Barta's bound for the XY model on an 11-site fragment of the face-centred cubic lattice

For 11 spins 1/2, H = Σ (−SᵢˣSⱼˣ − SᵢʸSⱼʸ) over 24 bonds: the path 1–2–…–7, 1–3, 1–4, 2–4, 4–6, 4–7, 5–7, 5–8, 5–9, 6–8, 6–10, 7–9, 7–10, 7–11, 8–9, 8–10, 9–10, 9–11, 10–11. Bound the lowest energy E with total Sᶻ = 1/2, and the step from E to the lowest energy with Sᶻ = 3/2.

Bounds are rounded outwards (lower ones down, upper ones up) unless marked “about”, and the stars' minima are rounded down. Errors and the step's range come from the printed bounds.

Every exchange element is −1/2, though the graph has odd loops, so E ≥ min Hψ/ψ for any ψ > 0 on the 462 configurations with 5 spins down. If a counts antiparallel bonds, ψ = 1 has Hψ/ψ = −0.5a. As a is at most 16 and averages 24×2×5×6/(11×10) = 144/11, −8 ≤ E ≤ −6.545.

Take ψ = tᵃ with t = 1.1. Exchanging an antiparallel bond's spins adds −½t^(the change in a) to the diagonal energy. The worst configuration at each a:
a | configurations | down spins of the worst | Hψ/ψ
16 | 27 | {1,4,7,8,9} | −½(4 + 8t⁻¹ + t⁻² + 3t⁻³) ≥ −7.177
15 | 89 | {1,4,7,9,10} | −½(4t + 4 + 5t⁻¹ + 2t⁻²) ≥ −7.300
14 | 108 | {1,2,7,9,10} | −½(2t² + 6t + 3 + 2t⁻² + t⁻³) ≥ −7.213
13 | 82 | {1,4,5,7,9} | −½(2t³ + 2t² + 6t + 3) ≥ −7.341
12 | 72 | {1,2,8,9,10} | −½(6t³ + 2t² + 4) ≥ −7.203
11 | 42 | {1,4,5,6,7} | −½(2t⁴ + 7t³ + 2) ≥ −7.123
10 | 21 | {1,8,9,10,11} | −½(2t⁴ + 6t³ + 2) ≥ −6.458
9 | 8 | {1,2,3,9,11} | −½(4t³ + 2t² + 2t + 1) ≥ −5.472
8 | 7 | {5,6,8,9,10} | −½(2t⁵ + 2t² + 4t) ≥ −5.021
7 | 3 | {7…11} | −½(t⁶ + 2t⁴ + 4t) ≥ −4.550
6 | 3 | {1,2,3,4,11} | −½(2t⁵ + t⁴ + 2t² + t) ≥ −4.103
So E ≥ −7.341. Raising t worsens the row a = 13, and lowering it a = 15. Numerically, those values of a hold 15% and 31% of the true state's weight.

For comparison, a star of d bonds with Sᶻ = m has its lowest level at −Δ/4 − ½√((d+1)²/4 + (Δ² − 1)m²) if |m| ≤ (d − 1)/2, where Δ = 0 is the zz coupling. Its polarized states, at Δd/4, lie higher. H is half the sum of the stars of 3, 4, 5 and 6 bonds around every site, with the minima −4/4, −½√(2.5² − 1×0.5²), −6/4 and −½√(3.5² − 1×0.5²), so E ≥ ½(−4×1 − 1.225 − 4×1.5 − 2×1.733) = −7.3455.

The eigenvector certifies −6.87508 ≤ E ≤ −6.87507. Barta's and Rayleigh's bounds, each optimized, with parameters counted after symmetry and errors relative to that upper end:
  tᵃ (1 parameter): −7.306 (6.3%) and −6.788 (1.3%)
  a factor per bond and site (19 parameters, 0.1 s): −6.990 (1.7%) and −6.8723 (0.040%)
  + pairs at distance 2 (24 parameters): −6.925 (0.73%) and −6.87482 (0.0036%)
  + all pairs (24 parameters): −6.925 (0.73%) and −6.87482 (0.0036%)
Rayleigh's best t is about 1.157, and at its unrounded value Barta's bound is about −8.2.

With 4 spins down, such functions give [−6.474, −6.42997]. So by them alone the step lies between −6.474 + 6.87482 = 0.40082 and −6.42997 + 6.925 = 0.49503. That sector's eigenvector certifies [−6.43027, −6.43026], and the two eigenvectors narrow the difference to [0.4448, 0.44482].